Closed walks for free fermions on a graph of twelve sites and 16 bonds

Each site has one fermion mode, and the number of particles is free. Enclose the lowest eigenvalue E₀ of
  (a) H = (−c₁†c₂ − c₂†c₃ − c₂†c₄ − c₃†c₄ − c₃†c₅ − c₃†c₆ − c₄†c₇ − c₄†c₈ − c₅†c₆ − c₅†c₉ − c₆†c₈ − c₆†c₁₀ − c₇†c₈ − c₇†c₁₁ − c₈†c₁₀ − c₁₀†c₁₂ + h.c.) − c₁†c₁ + c₂†c₂ + c₃†c₃ + c₄†c₄ + c₅†c₅ + c₆†c₆ + c₇†c₇ + c₈†c₈ − c₉†c₉ + c₁₀†c₁₀ − c₁₁†c₁₁ − c₁₂†c₁₂
  (b) H = (−c₁†c₂ − c₂†c₃ − c₂†c₄ − c₃†c₄ − c₃†c₅ − c₃†c₆ − c₄†c₇ − c₄†c₈ − c₅†c₆ − c₅†c₉ − c₆†c₈ − c₆†c₁₀ − c₇†c₈ − c₇†c₁₁ − c₈†c₁₀ − c₁₀†c₁₂ + h.c.)
  (c) H = (−2c₁†c₂ − c₂†c₃ − c₂†c₄ − 2c₃†c₄ − c₃†c₅ − 2c₃†c₆ − c₄†c₇ − 2c₄†c₈ − c₅†c₆ − 2c₅†c₉ − 2c₆†c₈ − c₆†c₁₀ − c₇†c₈ − 2c₇†c₁₁ − c₈†c₁₀ − 2c₁₀†c₁₂ + h.c.)

Bounds, including intermediate ones, are rounded outwards (lower ones down, upper ones up). Percentages come from the rounded numbers as printed.

(a) Let T be the one-particle matrix. Filling its negative levels gives E₀ = (tr T − S)/2, with S = tr |T|. S is bounded through the traces of powers of T, which are sums over closed walks. Here tr T = 4. Applied to each site's unit vector, T, T² and T³ give
  site 1 (and 9, 11, 12, in another order): (−1, −1, 0, 0, 0, 0, 0, 0, 0, 0, 0, 0), (2, 0, 1, 1, 0, 0, 0, 0, 0, 0, 0, 0), (−2, −4, 0, 0, −1, −1, −1, −1, 0, 0, 0, 0)
  site 2 (and 5, 7, 10): (−1, 1, −1, −1, 0, 0, 0, 0, 0, 0, 0, 0), (0, 4, −1, −1, 1, 1, 1, 1, 0, 0, 0, 0), (−4, 6, −6, −6, 1, 0, 1, 0, −1, −2, −1, 0)
  site 3 (and 4, 6, 8): (0, −1, 1, −1, −1, −1, 0, 0, 0, 0, 0, 0), (1, −1, 5, −1, −1, −1, 1, 2, 1, 1, 0, 0), (0, −6, 9, −8, −6, −8, 0, 2, 0, 0, −1, −1)
Their squared norms add up to tr T² = 4·2 + 4·4 + 4·5 = 44, tr T⁴ = 4·6 + 4·22 + 4·37 = 260 and tr T⁶ = 4·24 + 4·132 + 4·287 = 1772. By Hölder's inequality, √((tr T²)³/tr T⁴) ≤ S ≤ √(n tr T²) for n sites. That is √(44³/260) ≤ S ≤ √(12·44), or 18.1005 ≤ S ≤ 22.9783.

By the rows' sums of absolute values, every level has a size x between 0 and 5. Sum over the levels a polynomial that is nonnegative there, and whose only odd power is x:
  (x − 2)²(5 − x)(x + 9) = −x⁴ + 57x² − 196x + 180, so S ≤ (−260 + 57·44 + 180·12)/196 = 1102/49 ≤ 22.4898
  (2x² − 8x + 7)²(2x² + 16x + 39) = 8x⁶ − 172x⁴ + 1894x² − 3584x + 1911, so S ≤ (8·1772 − 172·260 + 1894·44 + 1911·12)/3584 ≤ 21.1284
  x(2x − 5)²(5 − x)(8x² + 80x + 225) = −32x⁶ + 1300x⁴ − 18125x² + 28125x, so S ≥ (32·1772 − 1300·260 + 18125·44)/28125 ≥ 18.3539
Finally, E₀ = (4 − S)/2.

Hence −8.5642 ≤ E₀ ≤ −7.1769, a gap of 15% of the upper bound's depth below the spectrum's mean (at 2). Numerically (uncertified) E₀ ≈ −7.9868, so the upper bound has 58% of the slack.

(b) Here tr T = 0. Applied to each site's unit vector, T, T² and T³ give
  site 1 (and 9, 11, 12): (0, −1, 0, 0, 0, 0, 0, 0, 0, 0, 0, 0), (1, 0, 1, 1, 0, 0, 0, 0, 0, 0, 0, 0), (0, −3, −1, −1, −1, −1, −1, −1, 0, 0, 0, 0)
  site 2 (and 5, 7, 10): (−1, 0, −1, −1, 0, 0, 0, 0, 0, 0, 0, 0), (0, 3, 1, 1, 1, 1, 1, 1, 0, 0, 0, 0), (−3, −2, −6, −6, −2, −3, −2, −3, −1, −2, −1, 0)
  site 3 (and 4, 6, 8): (0, −1, 0, −1, −1, −1, 0, 0, 0, 0, 0, 0), (1, 1, 4, 1, 1, 1, 1, 2, 1, 1, 0, 0), (−1, −6, −4, −8, −6, −8, −3, −4, −1, −3, −1, −1)
So tr T² = 4 + 4·3 + 4·4 = 32, tr T⁴ = 4·3 + 4·15 + 4·28 = 184 and tr T⁶ = 4·15 + 4·117 + 4·254 = 1544. By Hölder's inequality, √(32³/184) ≤ S ≤ √(12·32), or 13.3449 ≤ S ≤ 19.5960.

Now x ≤ 4:
  (2x − 3)²(4 − x)(x + 7) = −4x⁴ + 139x² − 363x + 252, so S ≤ (−4·184 + 139·32 + 252·12)/363 = 6736/363 ≤ 18.5565
  (2x² − 9x + 8)²(4x² + 36x + 97) = 16x⁶ − 456x⁴ + 6033x² − 11664x + 6208, so S ≤ (16·1544 − 456·184 + 6033·32 + 6208·12)/11664 ≤ 17.8629
  x(x − 2)²(4 − x)(x² + 8x + 18) = −x⁶ + 26x⁴ − 232x² + 288x, so S ≥ (1544 − 26·184 + 232·32)/288 = 523/36 ≥ 14.5277
Finally, E₀ = −S/2.

Hence −8.9315 ≤ E₀ ≤ −7.2638, a gap of 23% of the upper bound's depth below the spectrum's mean (at 0). Numerically E₀ ≈ −8.1454, so the upper bound has 53% of the slack.

(c) Here tr T = 0. Applied to each site's unit vector, T, T² and T³ give
  site 1 (and 9, 11, 12): (0, −2, 0, 0, 0, 0, 0, 0, 0, 0, 0, 0), (4, 0, 2, 2, 0, 0, 0, 0, 0, 0, 0, 0), (0, −12, −4, −4, −2, −4, −2, −4, 0, 0, 0, 0)
  site 2 (and 5, 7, 10): (−2, 0, −1, −1, 0, 0, 0, 0, 0, 0, 0, 0), (0, 6, 2, 2, 1, 2, 1, 2, 0, 0, 0, 0), (−12, −4, −15, −15, −4, −9, −4, −9, −2, −4, −2, 0)
  site 3 (and 4, 6, 8): (0, −1, 0, −2, −1, −2, 0, 0, 0, 0, 0, 0), (2, 2, 10, 1, 2, 1, 2, 8, 2, 2, 0, 0), (−4, −15, −8, −40, −15, −40, −9, −8, −4, −9, −4, −4)
So tr T² = 4·4 + 4·6 + 4·10 = 80, tr T⁴ = 4·24 + 4·54 + 4·190 = 1072 and tr T⁶ = 4·216 + 4·828 + 4·4004 = 20192. By Hölder's inequality, √(80³/1072) ≤ S ≤ √(12·80), or 21.8543 ≤ S ≤ 30.9839.

Now x ≤ 6:
  (2x − 5)²(6 − x)(x + 11) = −4x⁴ + 339x² − 1445x + 1650, so S ≤ (−4·1072 + 339·80 + 1650·12)/1445 ≤ 29.5032
  (x² − 7x + 10)²(x² + 14x + 59) = x⁶ − 68x⁴ + 2211x² − 6860x + 5900, so S ≤ (20192 − 68·1072 + 2211·80 + 5900·12)/6860 ≤ 28.4222
  x(x − 3)²(6 − x)(2x² + 24x + 81) = −2x⁶ + 117x⁴ − 2349x² + 4374x, so S ≥ (2·20192 − 117·1072 + 2349·80)/4374 ≥ 23.5208
Finally, E₀ = −S/2.

Hence −14.2111 ≤ E₀ ≤ −11.7604, a gap of 21% of the upper bound's depth below the spectrum's mean (at 0). Numerically E₀ ≈ −13.2392, so the upper bound has 60% of the slack.